Testing a local energy checked on a grid for a Hulthén potential with exponential terms

(a) A particle in three dimensions has H = −∇² + V with V = −6/(e^r − 1) − e^(−r) (ħ²/2m = 1). E₀ is its lowest energy. The ground state has no node, so work among s states. On u = rψ, with u(0) = 0, H acts as −u″ + Vu. Put z = 1 − e^(−r) ∈ (0, 1), so that z′ = 1 − z and V = −6/z + 5 + z. Let C be the least value of Hξ/ξ at z = 1/4, 1/2 and 3/4, where ξ > 0 stands for u and has −ξ′/ξ = 4 − 3/(2z). Prove or refute the claim E₀ ≥ C.
(b) As in (a), with V = −6/(e^r − 1) − 6e^(−r) (which becomes 6z − 6/z) and −ξ′/ξ = 5 − 2/z.
(c) As in (a), with V = −6/(e^r − 1) − 16e^(−r) (which becomes −6/z − 10 + 16z) and −ξ′/ξ = 11/2 − 2/z.

Bounds are rounded outwards (lower ones down, upper ones up), and in the proof C is rounded towards E₀. Gaps and percentages come from the rounded numbers as printed.

(a) The local energy is −6/z + 5 + z + (3/(2z²) − 3/(2z)) − (9/(4z²) − 12/z + 16) = −3/(4z²) + 9/(2z) − 11 + z, with the values
  z = 1/4: −12 + 18 − 11 + 1/4 = −19/4
  z = 1/2: −3 + 9 − 11 + 1/2 = −9/2
  z = 3/4: −4/3 + 6 − 11 + 3/4 = −67/12
so C = −67/12 > −5.584. But at z = 1/6 it is −27 + 27 − 11 + 1/6 = −65/6, which is lower, so Barta's inequality with ξ does not give C.

The state u = z e^(−ar) has ⟨zⁿ⁺¹⟩/⟨zⁿ⟩ = (n + 3)/(2a + n + 3), and kinetic energy a(a + 1). So ⟨H⟩ = a(a + 1) − 6(a + 1) + 5 + 3/(2a + 3), which has a minimum near a = 2.55, and a = 5/2 gives E₀ ≤ 35/4 − 21 + 5 + 3/8 = −55/8 = −6.875. That is less than C, so the claim is false.

A valid lower bound. For real W(r), integrating ‖u′ + Wu‖² by parts gives H = A†A + U, with A = d/dr + W and U = V + W′ − W² (it is enough to treat u that vanish near r = 0). As A†A ≥ 0, E₀ ≥ inf U, and a number lies under U if the difference can be written with no negative term. With W = a/z + b, U = −(a² + a)/z² + (−2ab + a − 6)/z + 5 − b² + z, and inf U is largest near a = −1.00 and b = 3.54. For W = 53/15 − 1/z,
  W′ = 1/z² − 1/z and W² = 1/z² − 106/(15z) + 2809/225
  U = 1/(15z) − 1684/225 + z
  z(U + 3143/450) = 1/15 − z/2 + z² = (z − 1/4)² + 1/240 ≥ 0
so E₀ ≥ −3143/450 > −6.985.

So −6.985 ≤ E₀ ≤ −6.875, a gap of 1.6% of the binding energy. Numerically (uncertified) E₀ ≈ −6.8775. On the same scale the lower bound misses it by 1.6%, and the upper by 0.036%. C ≈ −5.5833 lies above the numerical E₀ by 19% of that scale.

(b) The local energy is 6z − 6/z + (2/z² − 2/z) − (4/z² − 20/z + 25) = −2/z² + 12/z − 25 + 6z, with the values
  z = 1/4: −32 + 48 − 25 + 3/2 = −15/2
  z = 1/2: −8 + 24 − 25 + 3 = −6
  z = 3/4: −32/9 + 16 − 25 + 9/2 = −145/18
so C = −145/18 > −8.06. But at z = 1/6 it is −72 + 72 − 25 + 1 = −24, which is lower, so Barta's inequality with ξ does not give C.

The state u = z e^(−ar) has ⟨zⁿ⁺¹⟩/⟨zⁿ⟩ = (n + 3)/(2a + n + 3), and kinetic energy a(a + 1). So ⟨H⟩ = a(a + 1) − 6(a + 1) + 18/(2a + 3), which has a minimum near a = 2.75, and a = 3 gives E₀ ≤ 12 − 24 + 2 = −10. That is less than C, so the claim is false.

A valid lower bound. With W = a/z + b, U = −(a² + a)/z² + (−2ab + a − 6)/z − b² + 6z, and inf U is largest near a = −1.00 and b = 3.72. For W = 11/3 − 1/z,
  W′ = 1/z² − 1/z and W² = 1/z² − 22/(3z) + 121/9
  U = 1/(3z) − 121/9 + 6z
  z(U + 32/3) = 1/3 − 25z/9 + 6z² = 6(z − 25/108)² + 23/1944 ≥ 0
so E₀ ≥ −32/3 > −10.67.

So −10.67 ≤ E₀ ≤ −10.00, a gap of 6.6% of the binding energy. Numerically (uncertified) E₀ ≈ −10.081. On the same scale the lower bound misses it by 5.8%, and the upper by 0.80%. C ≈ −8.056 lies above the numerical E₀ by 20% of that scale.

(c) The local energy is −6/z − 10 + 16z + (2/z² − 2/z) − (4/z² − 22/z + 121/4) = −2/z² + 14/z − 161/4 + 16z, with the values
  z = 1/4: −32 + 56 − 161/4 + 4 = −49/4
  z = 1/2: −8 + 28 − 161/4 + 8 = −49/4
  z = 3/4: −32/9 + 56/3 − 161/4 + 12 = −473/36
so C = −473/36 > −13.139. But at z = 1/6 it is −72 + 84 − 161/4 + 8/3 = −307/12, which is lower, so Barta's inequality with ξ does not give C.

The state u = z e^(−ar) has ⟨zⁿ⁺¹⟩/⟨zⁿ⟩ = (n + 3)/(2a + n + 3), and kinetic energy a(a + 1). So ⟨H⟩ = a(a + 1) − 6(a + 1) − 10 + 48/(2a + 3), which has a minimum near a = 3.07, and a = 3 gives E₀ ≤ 12 − 24 − 10 + 16/3 = −50/3 < −16.666. That is less than C, so the claim is false.

A valid lower bound. With W = a/z + b + kz, U = −(a² + a)/z² + (−2ab + a − 6)/z − 2ak − b² + k − 10 + (−2bk − k + 16)z − k²z², and inf U is largest near a = −1.00, b = 3.56 and k = 1.54. For W = −1/z + 71/20 + 31z/20,
  W′ = 1/z² − 1/z + 31/20 − 31z/20 and W² = 1/z² − 71/(10z) + 3801/400 + 2201z/200 + 961z²/400
  U = 1/(10z) − 7181/400 + 689z/200 − 961z²/400
  z(U + 135/8) = 1/10 − 431z/400 + 689z²/200 − 961z³/400 = (z − 1/5)²(621/250 − 961z/400) + 2/3125 + 61z/5000 ≥ 0
so E₀ ≥ −135/8 = −16.875.

So −16.875 ≤ E₀ ≤ −16.666, a gap of 1.2% of the binding energy. Numerically (uncertified) E₀ ≈ −16.7323. On the same scale the lower bound misses it by 0.85%, and the upper by 0.40%. C ≈ −13.1389 lies above the numerical E₀ by 21% of that scale.